Delsarte–Yudin bounds for 15 particles on the sphere S⁷ with the soft-core repulsion 1/(1 + (r/1.2)³)

N = 15 classical particles lie on the unit sphere in ℝ⁸, and r is the chord between two. The energy E sums 1/(1 + (r/1.2)³) over all 105 pairs, and E₀ is its minimum. Particles may coincide.

Bounds, including those on the energy's second difference in N, are rounded outwards (lower ones down, upper ones up). Gaps and the slack on the trial come from the printed bounds.

Write 1/(1 + (r/1.2)³) as f(t), with t = x·y = 1 − r²/2. The zonal polynomials of S⁷ are P₁ = t, P₂ = (8t² − 1)/7, P₃ = (10t³ − 3t)/7, P₄ = (40t⁴ − 20t² + 1)/21, P₅ = (56t⁵ − 40t³ + 5t)/21, … By the addition theorem, each structure factor S_k = 1 + (2/15) Σ_pairs P_k(t) is a sum of squares. For h = Σ c_k P_k,
E = 112.5 c₀ − 7.5 h(1) + Σ_pairs (f − h) + 7.5 Σ_(k≥1) c_k S_k,
so E₀ ≥ 112.5 c₀ − 7.5 h(1) if h ≤ f and c₁, c₂, … ≥ 0. Numerically f = 0.410 + 0.387 P₁ + 0.218 P₂ + 0.0694 P₃ − 0.00635 P₄ − 0.0271 P₅ − 0.0230 P₆ + … The negative P₄ term rules out h = f.

Linear programs find h, and interval arithmetic proves h ≤ f. The dual optimum (uncertified) gives a particle w partners at each contact point t, and its first negative S_k shows the least degree worth trying next.
degree | t (w) with w ≥ 0.01 | f(t) | lower bound | next S_k ≤ −0.002 (k ≤ 14) | seconds
1 | −0.071 (14) | 0.355 | 37.296 | S₂ = −0.92 | 0.02
2 | −1 (0.87), −0.01 (13.1) | 0.178, 0.376 | 38.1673 | – | 0.03

The best of 300 descents has, numerically, 2 kinds of site (12 + 3). Its pairs lie at t = −1 (×6), −1/2 (×3), 0 (×96), where f = 0.1776, 0.2496, 0.3792. Its S_k start 0, 0.029, 0.21, 2.4, 0.21, 1.5. Its verified energy gives 38.1673 ≤ E₀ ≤ 38.2220. Random positions average 43.071, so the correlation energy (the amount that the upper bound saves) is 4.849. Relative to the correlation energy, the gap is 19% at degree 1 and 1.1% at 2.

A short certificate is exactly
h = 0.39793 + 0.3514 P₁ + 0.1311 P₂,
with h ≤ f proved on 12 subintervals. It has h(1) = 0.88043 against f(1) = 1, so E₀ ≥ 38.1639. Its slack on the trial is 0.0581. From unrounded values, S₂ supplies 48.4% of that. The table shares out the rest, assigning the trial's pairs to the nearest local minimum of f − h.
t | P₁, P₂ | f | h | pairs | share of slack
−1 | −1, 1 | 0.17763 | 0.17763 | 6 | under 0.1%
−0.01 | −0.01, −0.143 | 0.37574 | 0.37570 | 99 | 51.6%
1 | 1, 1 | 1.00000 | 0.88043 | 0 | 0%

The same h gives E₀ ≥ 0.198965N² − 0.440215N for every N.
N | lower | upper
13 | 27.902 | 28.011
14 | 32.8341 | 32.9267
15 | 38.1639 | 38.2220
16 | 43.89160 | 43.89644
17 | 50.017 | 50.156
With the best bounds for 15, this puts E₀(16) − 2E₀(15) + E₀(14) between 0.28 and 0.49.